Quantum free energy of scalar vibrations on a two-dimensional net with coordination 3, 5 and 6 at T = 1/4

The infinite net has sites A, B, C and D in each cell (r₁,r₂). The bonds are A–B, A–D, A–D(0,−1), B–B(0,1), B–C(−1,−1), B–C(−1,1), C–C(0,1), C–D(0,−1), C–D(0,1), D–D(0,1) and their translates, where a bare letter means cell 0. Each site has one displacement u, with mass 1 on A, C, D and 4 on B. Bonds have energy ½κ(u − u′)², with κ = 1 on every bond. With ħ and Boltzmann's constant 1, bound W, the excess of the quantum over the classical free energy per mode.

Bounds are rounded outwards (lower ones down, upper ones up), and the gaps between them come from the printed numbers.

W is the mean of g = T ln(sinh y/y), y = 2√x, over the eigenvalues x = ω² of D, the matrix of force constants with each row divided by the mass of its site. As a sum of T ln(1 + x/ν²) over Matsubara frequencies ν, g(x) has derivatives of alternating sign. The absolute entries of D map the site weights (1, 1, 2, 2) to (8, 3, 22, 22), at most 11 times as much, so x ≤ 11.

Site A has one spring to mass 4 and two springs to mass 1, so Dᵢᵢ = 3 and (D²)ᵢᵢ = 3² + 1/4 + 2×1 = 45/4.
Site B has two springs to mass 4 and three springs to mass 1, so Dᵢᵢ = 5/4 and (D²)ᵢᵢ = (5/4)² + 2×1/16 + 3×1/4 = 39/16.
Site C has two springs to mass 4 and four springs to mass 1, so Dᵢᵢ = 6 and (D²)ᵢᵢ = 6² + 2×1/4 + 4×1 = 81/2.
Site D has six springs to mass 1, so Dᵢᵢ = 6 and (D²)ᵢᵢ = 6² + 6×1 = 42.

For k = 0, 1, …, the moments mₖ = ⟨xᵏ⟩ begin 1, 65/16, 1539/64, 42719/256, 1292915/1024, 41514235/4096. The means of (11 − x)xᵏ begin 111/16, 1321/64, 24997/256, 586721/1024, 15374025/4096.

A Gauss, Radau or Lobatto rule replaces the spectrum by a few weighted nodes with the same moments up to order K, fixing none, one or both ends of x's range as nodes. The others are the roots of a polynomial that is orthogonal under the weight which vanishes at those ends. The rule integrates a Hermite interpolant of g, whose remainder has one sign, so rules with a node at 0 give lower bounds and the others upper bounds.
K = 1: Lobatto gives (111/176) g(0) + (65/176) g(11), so W ≥ 0.373.
   Gauss gives g(65/16), so W ≤ 0.486.
K = 2: Radau gives 0.3137 g(0) + 0.6863 g(1539/260), so W ≥ 0.444.
   Radau gives 0.8645 g(1321/444) + 0.13549 g(11) ≈ 0.32793 + 0.13712, so W ≤ 0.466.
K = 3: Lobatto gives 0.2340 g(0) + 0.69595 g(4.7307) + 0.07002 g(11) ≈ 0 + 0.38043 + 0.07086, so W ≥ 0.4512.
   Gauss, from the roots of 15448x² − 141682x + 204107, gives 0.59358 g(1.7899) + 0.4064 g(7.382) ≈ 0.14745 + 0.30969, so W ≤ 0.4572.
K = 4: Radau, from the roots of 816428x² − 9147467x + 20610403, gives 0.1495 g(0) + 0.566925 g(3.12438) + 0.283570 g(8.07987) ≈ 0 + 0.223712 + 0.230686, so W ≥ 0.4543.
   Radau, from the roots of 2059252x² − 16052497x + 18776054, gives 0.49829 g(1.4331) + 0.4680 g(6.362) + 0.033725 g(11) ≈ 0.10211 + 0.31977 + 0.03413, so W ≤ 0.4561.

Gaps are relative to the last row's midpoint, W ≈ 0.455, and some odd K are skipped.
K | W ≥ | W ≤ | gap/W
5 | 0.45507 | 0.45560 | 0.12%
6 | 0.45533 | 0.45550 | 0.037%
7 | 0.455375 | 0.455430 | 0.012%
8 | 0.455405 | 0.455422 | 0.0037%
10 | 0.4554120 | 0.4554142 | 0.00048%
12 | 0.45541288 | 0.45541313 | 5.5×10⁻⁵%
These rules and 20 exact moments took 0.1 s. The Wigner–Kirkwood series begins 65/96 − 171/320 + 42719/45360 − 258583/120960 ≈ −1.053, with growing terms from the second on. At K = 8, knowing only x ≤ 22 gives W ≤ 0.455426, and having no ceiling W ≤ 0.455430, which multiply the gap by 1.2 and 1.5.

Doubling the mass of every A changes the moments to 1, 59/16, 1395/64, 39245/256, 1199907/1024, …, and K = 12 then gives 0.41514269 ≤ W′ ≤ 0.41514292. The reduced isotopic partition-function ratio r per A has ln r = 4(W − W′)/T, so 0.6443193 ≤ ln r ≤ 0.6443271, where Bigeleisen and Mayer's first-order formula gives 1.00.